A sum of squares for the Ising model in a tilted field on the complete bipartite graph of 2 + 3 sites

Each site has a spin ½ with Pauli matrices X, Y, Z, and a string is a product of these. Enclose the lowest eigenvalue E₀ of
  (a) H = 3Z₁Z₃ + 3Z₁Z₄ + 3Z₁Z₅ + 3Z₂Z₃ + 3Z₂Z₄ + 3Z₂Z₅ − 4X₁ − 4X₂ − 4X₃ − 4X₄ − 4X₅ − Z₁ − Z₂ − Z₃ − Z₄ − Z₅
  (b) H = Z₁Z₃ + Z₁Z₄ + Z₁Z₅ + Z₂Z₃ + Z₂Z₄ + Z₂Z₅ − X₁ − X₂ − 2X₃ − 2X₄ − 2X₅ − 2Z₁ − 2Z₂ − Z₃ − Z₄ − Z₅
  (c) H = −3Z₁Z₃ − 3Z₁Z₄ − 3Z₁Z₅ − 3Z₂Z₃ − 3Z₂Z₄ − 3Z₂Z₅ − X₁ − X₂ − X₃ − X₄ − X₅ − Z₁ − Z₂ − Z₃ − Z₄ − Z₅

Bounds are rounded outwards (lower ones down, upper ones up). Unless stated otherwise, percentages come from the rounded numbers as printed.

(a) Giving each term its own lowest eigenvalue, E₀ ≥ −43. The aim is to write the energy as a constant plus squares A†A, whose means cannot be negative. H is unchanged by the site permutations (3 4 5), (1 2) and (3 4). Average the ground state over the group that these generate, and write ≃ between operators that then have equal means. Then H ≃ 18Z₁Z₃ − 8X₁ − 12X₃ − 2Z₁ − 3Z₃. In A†A, two strings with real coefficients leave a cross term only if they commute, and a relative factor i reverses that. Take
  A₁ = 4 + 2Z₁Z₄ + 2Z₁Z₅ − 4X₁ + iY₁Z₃ + Z₄Z₅
    A₁†A₁ = 42 + 20Z₁Z₄ + 20Z₁Z₅ − 32X₁ + 16Z₄Z₅ + 4X₁Z₃Z₄ + 4X₁Z₃Z₅ + 8Z₁Z₃ − 8X₁Z₄Z₅ ≃ 42 + 48Z₁Z₃ − 32X₁ + 16Z₃Z₄
  A₂ = 4Z₁Z₃ − Z₁Z₄ − Z₁ − 3iZ₁Y₃ + 2Z₁Z₂
    A₂†A₂ = 31 − 8Z₃Z₄ − 8Z₃ − 24X₃ + 16Z₂Z₃ + 2Z₄ − 4Z₂Z₄ − 4Z₂ ≃ 31 − 8Z₃Z₄ − 6Z₃ − 24X₃ + 12Z₁Z₃ − 4Z₁
Let W = A₁†A₁ + 2A₂†A₂, and compare it with the energy term by term:
operator | coefficient in W | in 4H
Z₁Z₃ | 48 + 2·12 = 72 | 72
X₁ | −32 | −32
X₃ | 2·(−24) = −48 | −48
Z₁ | 2·(−4) = −8 | −8
Z₃ | 2·(−6) = −12 | −12
Z₃Z₄ | 16 + 2·(−8) = 0 | 0
1 | 42 + 2·31 = 104 | 0
So 4H ≃ W − 104. As ⟨W⟩ ≥ 0, E₀ ≥ −26.

For an upper bound, take these blocks side by side (unnormalized, with Z = 1 on ↑):
  2|↑↑⟩ + |↑↓⟩ + 7|↓↑⟩ + 2|↓↓⟩ on sites 1 and 3, with ⟨X₁⟩ = ⟨X₃⟩ = 16/29, ⟨Z₁⟩ = −24/29, ⟨Z₃⟩ = 24/29, ⟨Z₁Z₃⟩ = −21/29
  2|↑↑⟩ + |↑↓⟩ + 7|↓↑⟩ + 2|↓↓⟩ on sites 2 and 5, with ⟨X₂⟩ = ⟨X₅⟩ = 16/29, ⟨Z₂⟩ = −24/29, ⟨Z₅⟩ = 24/29, ⟨Z₂Z₅⟩ = −21/29
  3|↑⟩ + |↓⟩ on site 4, with ⟨X₄⟩ = 3/5, ⟨Z₄⟩ = 4/5
A term's mean is the product of its parts' means in the blocks. This gives ⟨H⟩ = 3·(−21/29) + 3·(−24/29)·(4/5) + 3·(−24/29)·(24/29) + 3·(−24/29)·(24/29) + 3·(−24/29)·(4/5) + 3·(−21/29) − 4·(16/29) − 4·(16/29) − 4·(16/29) − 4·(3/5) − 4·(16/29) + 24/29 + 24/29 − 24/29 − 4/5 − 24/29 ≤ −24.4542.

Hence −26 ≤ E₀ ≤ −24.4542, a gap of 6.3% of the trial energy's depth below the spectrum's mean (at 0). Numerically (uncertified) E₀ ≈ −24.9109, so the lower bound has 70% of the slack. Of the unrounded lower bound's slack in the ground state, in shares rounded to add up, the squares in turn hold 17%, 83%.

(b) Term by term, E₀ ≥ −21. Average as before. Then H ≃ 6Z₁Z₃ − 2X₁ − 6X₃ − 4Z₁ − 3Z₃. Take
  A₁ = 9Z₂Z₅ − 8iZ₂Y₅ + 3Z₁Z₂
    A₁†A₁ = 154 − 144X₅ + 54Z₁Z₅ ≃ 154 − 144X₃ + 54Z₁Z₃
  A₂ = 10 + 4Z₂Z₃ − 6X₂ − 8Z₂ − 4Z₃ + 3iY₂Z₃
    A₂†A₂ = 241 + 180Z₂Z₃ − 96X₂ − 192Z₂ − 144Z₃ ≃ 241 + 180Z₁Z₃ − 96X₁ − 192Z₁ − 144Z₃
Let W = 2A₁†A₁ + A₂†A₂:
operator | in W | in 48H
Z₁Z₃ | 2·54 + 180 = 288 | 288
X₁ | −96 | −96
X₃ | 2·(−144) = −288 | −288
Z₁ | −192 | −192
Z₃ | −144 | −144
1 | 2·154 + 241 = 549 | 0
So 48H ≃ W − 549. Thus E₀ ≥ −183/16 = −11.4375.

For an upper bound, take these blocks side by side:
  4|↑↑⟩ + 6|↑↓⟩ + |↓↑⟩ + |↓↓⟩ on sites 1 and 3, with ⟨X₁⟩ = 10/27, ⟨Z₁⟩ = ⟨X₃⟩ = 25/27, ⟨Z₃⟩ = ⟨Z₁Z₃⟩ = −10/27
  4|↑↑⟩ + 6|↑↓⟩ + |↓↑⟩ + |↓↓⟩ on sites 2 and 4, with ⟨X₂⟩ = 10/27, ⟨Z₂⟩ = ⟨X₄⟩ = 25/27, ⟨Z₄⟩ = ⟨Z₂Z₄⟩ = −10/27
  2|↑⟩ + 3|↓⟩ on site 5, with ⟨X₅⟩ = 12/13, ⟨Z₅⟩ = −5/13
This gives ⟨H⟩ = −10/27 + (25/27)·(−10/27) + (25/27)·(−5/13) + (25/27)·(−10/27) − 10/27 + (25/27)·(−5/13) − 10/27 − 10/27 − 2·(25/27) − 2·(25/27) − 2·(12/13) − 2·(25/27) − 2·(25/27) + 10/27 + 10/27 + 5/13 ≤ −11.0078.

Hence −11.4375 ≤ E₀ ≤ −11.0078, a gap of 3.9% of the trial energy's depth below the spectrum's mean (at 0). Numerically E₀ ≈ −11.0710, so the lower bound has 85% of the slack. The squares hold 15%, 85%.

(c) Term by term, E₀ ≥ −28. Average as before. Then H ≃ −18Z₁Z₃ − 2X₁ − 3X₃ − 2Z₁ − 3Z₃. Take
  A₁ = 8 − 8Z₂Z₅ − X₂ + iY₅
    A₁†A₁ = 130 − 128Z₂Z₅ − 16X₂ − 16Z₂X₅ ≃ 130 − 128Z₁Z₃ − 16X₁ − 16Z₁X₃
  A₂ = 3 − 3Z₄ + 3iY₄ − 2iZ₂Y₄
    A₂†A₂ = 31 − 18Z₄ − 18X₄ + 12Z₂X₄ − 12Z₂ ≃ 31 − 18Z₃ − 18X₃ + 12Z₁X₃ − 12Z₁
Let W = 3A₁†A₁ + 4A₂†A₂:
operator | in W | in 24H
Z₁Z₃ | 3·(−128) = −384 | −432
X₁ | 3·(−16) = −48 | −48
X₃ | 4·(−18) = −72 | −72
Z₁ | 4·(−12) = −48 | −48
Z₃ | 4·(−18) = −72 | −72
Z₁X₃ | 3·(−16) + 4·12 = 0 | 0
1 | 3·130 + 4·31 = 514 | 0
So 24H ≃ W − 514 − 48Z₁Z₃. As ⟨W⟩ ≥ 0 and no string's mean exceeds 1 in size, E₀ ≥ (−514 − 48)/24 = −281/12 ≥ −23.4167.

For an upper bound, take the state with Z₁ = Z₂ = Z₃ = Z₄ = Z₅ = 1. Only products of the fixed strings have nonzero means, so ⟨Z₁Z₃⟩ = ⟨Z₁Z₄⟩ = ⟨Z₁Z₅⟩ = ⟨Z₂Z₃⟩ = ⟨Z₂Z₄⟩ = ⟨Z₂Z₅⟩ = 1, ⟨X₁⟩ = ⟨X₂⟩ = ⟨X₃⟩ = ⟨X₄⟩ = ⟨X₅⟩ = 0. This gives ⟨H⟩ = −3 − 3 − 3 − 3 − 3 − 3 − 1 − 1 − 1 − 1 − 1 = −23.

Hence −23.4167 ≤ E₀ ≤ −23, a gap of 1.8% of the trial energy's depth below the spectrum's mean (at 0). Numerically E₀ ≈ −23.3144, so the upper bound has 75% of the slack. The squares hold 9%, 61%, and the leftover terms 30%.